Delsarte–Yudin bounds for 75 particles on the sphere S³ with the logarithmic repulsion −ln r

N = 75 classical particles lie on the unit sphere in ℝ⁴, and r is the chord between two. The energy E sums −ln r over all 2775 pairs, and E₀ is its minimum.

Bounds are rounded outwards (lower ones down, upper ones up). Gaps come from the printed bounds, and shares of the gap are rounded so that they add up.

With t = x·y = 1 − r²/2, a pair has f(t) = −½ ln(2 − 2t). The zonal polynomials of S³ are P₁ = t, P₂ = (4t² − 1)/3, P₃ = 2t³ − t, P₄ = (16t⁴ − 12t² + 1)/5, P₅ = (16t⁵ − 16t³ + 3t)/3, P₆ = (64t⁶ − 80t⁴ + 24t² − 1)/7, … By the addition theorem, each structure factor S_k = 1 + (2/75) Σ_pairs P_k(t) is a sum of squares. For h = Σ c_k P_k,
E = 2812.5 c₀ − 37.5 h(1) + Σ_pairs (f − h) + 37.5 Σ_(k≥1) c_k S_k,
so E₀ ≥ 2812.5 c₀ − 37.5 h(1) if h ≤ f and c₁, c₂, … ≥ 0.

Where should h touch f? The uniform moments are ⟨t^j⟩ = 0, 1/4, 0, 1/8, 0, 5/64, 0, 7/128, 0, … If S₁ to S_m vanished, a particle's 74 partners would have Σ t^j = 75⟨t^j⟩ − 1 = −1, 71/4, −1, 67/8, −1, 311/64, −1, 397/128, −1, … up to j = m. Rule m, the Gauss or Radau quadrature for these sums, puts w partners at each root t of a polynomial. As f's derivatives are nonnegative, its Hermite interpolant there is an h ≤ f. Each has c_k ≥ 0, and proves E₀ ≥ 37.5 Σ w f. The last column is the rule's own 1 + Σ w P_(m+1)(t), which no real configuration can make negative. All entries are calculated from the unrounded t and w.
m | polynomial | t (w) | f(t) | lower bound | S_(m+1)
1 | 74t + 1 | −0.014 (74) | −0.3533 | −981 | −24
2 | (t + 1)(292t − 67) | −1 (14.62), 0.229 (59.38) | −0.6931, −0.2162 | −861.7 | −26
3 | 280t² + 12t − 67 | −0.511 (36.4), 0.468 (37.6) | −0.5530, −0.03082 | −798.4 | −13
4 | (t + 1)(402t² − 110t − 67) | −1 (5.14), −0.294 (40.56), 0.567 (28.3) | −0.6931, −0.4753, 0.07237 | −779.9 | −14
5 | 122t³ + 12t² − 57t − 2 | −0.718 (17.81), −0.035 (36.25), 0.654 (19.94) | −0.6170, −0.3637, 0.1843 | −768.67 | −7.9
6 | (t + 1)(176t³ − 42t² − 66t + 7) | −1 (2.33), −0.559 (23.45), 0.102 (32.2), 0.696 (16.03) | −0.6931, −0.5687, −0.2926, 0.2481 | −764.78 | −7.5
7 | 144t⁴ + 32t³ − 96t² − 12t + 7 | −0.822 (9.34), −0.355 (24.99), 0.229 (26.63), 0.727 (13.03) | −0.6466, −0.4986, −0.2166, 0.3017 | −762.729 | −3.7
8 | (t + 1)(560t⁴ − 32t³ − 336t² + 12t + 21) | −1 (1.13), −0.718 (13.02), −0.248 (24.36), 0.286 (23.58), 0.738 (11.91) | −0.6931, −0.6173, −0.4572, −0.1784, 0.3226 | −762.202 | −1.3
9 | 320t⁵ + 240t⁴ − 224t³ − 144t² + 24t + 9 | −0.924 (3.02), −0.654 (13.36), −0.210 (23.26), 0.299 (22.66), 0.740 (11.7) | −0.6738, −0.5982, −0.4421, −0.1690, 0.3263 | −762.133 | 5.5
At m = 10, the rule has a root outside (−1, 1). Rule 9 has S₁₁ = 5.6, S₁₂ = −4.1, S₁₃ = −0.72, S₁₄ = 1.8, S₁₅ = 0.35.

For an explicit h of degree 5, round the nodes to −0.7, −0.7, 0, 0, 0.7, 0.7 (doubled where h is tangent). Calculated unrounded and shown to 5 decimals, f's divided differences are
order 0: −0.61189, −0.61189, −0.34657, −0.34657, 0.25541, 0.25541
order 1: 0.29412, 0.37902, 0.5, 0.85998, 1.66667
order 2: 0.12129, 0.17283, 0.51426, 1.15241
order 3: 0.07363, 0.24388, 0.91164
order 4: 0.12161, 0.47698
order 5: 0.25383
h = −0.61189 + 0.29412(t + 0.7) + 0.12129(t + 0.7)² + 0.07363(t + 0.7)²t + 0.12161(t + 0.7)²t² + 0.25383(t + 0.7)²t²(t − 0.7)
= −0.34657 + 0.5t + 0.19689t² + 0.1195t³ + 0.29929t⁴ + 0.25383t⁵
= −0.25994 + 0.63907 P₁ + 0.31602 P₂ + 0.18667 P₃ + 0.09353 P₄ + 0.04759 P₅.
Here f − h = (t + 0.7)²t²(t − 0.7)² f⁽⁶⁾(ξ)/720 ≥ 0, h(1) = 1.02294 and E₀ ≥ −769.5.

Rule 9 violates S₁₂ ≥ 0. Linear programs go further, with h ≤ f proved in interval arithmetic.
degree | k > 9 held at S_k ≈ 0 | nearest shells t (w) with w ≥ 0.01, uncertified | lower bound | next S_k ≤ −0.002 (k ≤ 28) | seconds
12 | 12 | −0.188 (21.68), 0.303 (22.28), 0.74 (11.65) | −762.122 | S₁₃ = −4.2 | 0.05
13 | 12, 13 | −0.069 (12.2), 0.315 (20.87), 0.741 (11.55) | −762.103 | S₁₄ = −2.3 | 0.04
14 | 12, 13, 14 | 0.043 (9.42), 0.328 (18.93), 0.741 (11.47) | −762.091 | S₁₅ = −1.6 | 0.05
15 | 12, 13, 14, 15 | 0.13 (9.99), 0.344 (16.2), 0.742 (11.41) | −762.083 | S₁₉ = −1.2 | 0.05
28 | 12, 13, 14, 15, 19, 23, 24 | 0.159 (10.35), 0.35 (15.01), 0.742 (11.4) | −762.082 | – | 0.08

The best of 1000 numerical descents has, numerically, 30 kinds of site, with t from −1 to 0.796. Its verified energy gives −762.082 ≤ E₀ ≤ −761.834. Random positions average −693.75, so the correlation energy (the amount that the upper bound saves) is 68.08. Relative to the correlation energy, the gap is 322% at degree 1, 147% at 2, 54% at 3, 27% at 4, 10% at 5, 4.3% at 6, 1.3% at 7, 0.54% at 8, 0.44% at 9, 0.42% at 12, 0.40% at 13, 0.38% at 14, 0.37% at 15 and 0.36% at 28.

Of the remaining gap of 0.248, Σ (f − h) supplies 31.0% (all shares are uncertified, and from unrounded values). Here the trial's pairs are assigned to the relaxed optimum's nearest shell in t, for the first 7 of 9:
r | partners, relaxed | partners, trial | share of gap
0.718 | 11.4 | 11.71 | 27.6%
1.140 | 15.0 | 14.64 | 2.7%
1.297 | 10.4 | 11.15 | 0.1%
1.530 | 6.60 | 6.99 | under 0.1%
1.593 | 12.5 | 10.37 | under 0.1%
1.686 | 5.39 | 7.12 | under 0.1%
1.833 | 3.79 | 2.8 | under 0.1%
The S_k supply 69.0%, with 10.0% from those that the next table leaves out. Forbidding P_k at degree 28 adds the last column to the relative gap. A 0 means zero within the solvers' tolerance.
k | c_k | relaxed S_k | trial S_k | share of gap | loss
1 | 0.650 | 0 | 0 | 0% | 1200%
2 | 0.341 | 0 | 2.1×10⁻⁵ | 0.1% | 269%
6 | 0.0455 | 0 | 0.015 | 10.7% | 8.9%
7 | 0.0220 | 0 | 0.025 | 8.2% | 3.4%
8 | 0.00842 | 0 | 0.060 | 7.7% | 0.58%
9 | 0.00194 | 0 | 0.89 | 26.4% | 0.029%
10 | 0 | 7.1 | 5.6 | 0% | 0
11 | 0 | 0.79 | 0.43 | 0% | 0
12 | 0.000526 | 0 | 0.74 | 5.9% | 0.048%

No slack term can exceed the gap, so a ground state has every r ≥ 0.27 (by interval bounds on the last f − h; the trial's least is 0.638) and S₁ ≤ 0.248/(37.5c₁) ≤ 0.011, or |Σx| ≤ 0.91.